A Delsarte–Yudin test of an eigenspace embedding of the point graph of a generalized quadrangle of order (3, 9) as a ground state of 1/(r² + 1) on S²⁰

N = 112 classical particles lie on the unit sphere in ℝ²¹, and r is the chord between two. The energy E sums 1/(r² + 1) over all 6216 pairs, and E₀ is its minimum. The candidate is the vertices of the point graph of a generalized quadrangle of order (3, 9), which is distance-regular with intersection array {30, 27; 1, 10}, projected on the eigenspace −10 of its adjacency matrix and normalized.

Bounds are rounded outwards (lower ones down, upper ones up).

A vertex has 30, 81 others at graph distances 1, 2. The eigenvalue equation for the inner products t_i at distance i reads 30t₁ = −10, 1 + 2t₁ + 27t₂ = −10t₁, so they are −1/3, 1/9. Their squares sum to 16/3 over all vertices, which confirms the dimension 112/(16/3) = 21.

With t = x·y = 1 − r²/2, a pair has f(t) = 1/(3 − 2t). The zonal polynomials of S²⁰ are P₁ = t, P₂ = (21t² − 1)/20, P₃ = (23t³ − 3t)/20, P₄ = (575t⁴ − 138t² + 3)/440, … Decimals are calculated from unrounded values, and then rounded.
t | partners n | f | P₂ | P₃ | P₄
−1/3 | 30 | 3/11 | 1/15 | 1/135 | −53/4455
1/9 | 81 | 9/25 | −1/27 | −11/729 | 227/72171
So E/N = ½ Σ n f = 10269/550. The candidate's structure factors S_k = 1 + Σ n P_k are S₁ = 0, S₂ = 0, S₃ = 0, S₄ = 800/891, so it's a 3-design. Any configuration's S_k are sums of squares, and for h = Σ c_k P_k,
2E/N = 112c₀ − h(1) + Σ n (f − h) + Σ_(k≥1) c_k S_k.
A bound needs h ≤ f and c₁, c₂, … ≥ 0.

Equality needs h to touch f at each of the candidate's values of t, tangentially. That takes degree 3, which the design's strength covers. The divided differences of f at −1/3, −1/3, 1/9, 1/9 are
order 0: 3/11, 3/11, 9/25, 9/25
order 1: 18/121, 54/275, 162/625
order 2: 324/3025, 972/6875
order 3: 5832/75625
Newton's products expand as
t + 1/3 = 1/3 + P₁
(t + 1/3)² = 10/63 + (2/3) P₁ + (20/21) P₂
(t + 1/3)²(t − 1/9) = 8/567 + (104/621) P₁ + (100/189) P₂ + (20/23) P₃
So h = 25743/75625 + 0.233080273 P₁ + (432/3025) P₂ + (23328/347875) P₃. The slack f − h = (5832/75625)(t + 1/3)²(t − 1/9)²/(3/2 − t) is nonnegative on [−1, 1).

Hence E₀/N ≥ (112c₀ − h(1))/2 = (112 × 25743/75625 − 59241/75625)/2. Both slack sums vanish exactly on the candidate, so it is a ground state, and 18.670909 ≤ E₀/N ≤ 18.670910. Newton's products have no negative coefficient on P₁, P₂, …, so the proof works for every f with nonnegative derivatives: the candidate is universally optimal in Cohn and Kumar's sense.

Lower degrees give 18.38 (degree 1, contacts at −0.009) and 18.584 (degree 2, contacts at −1, 0.03).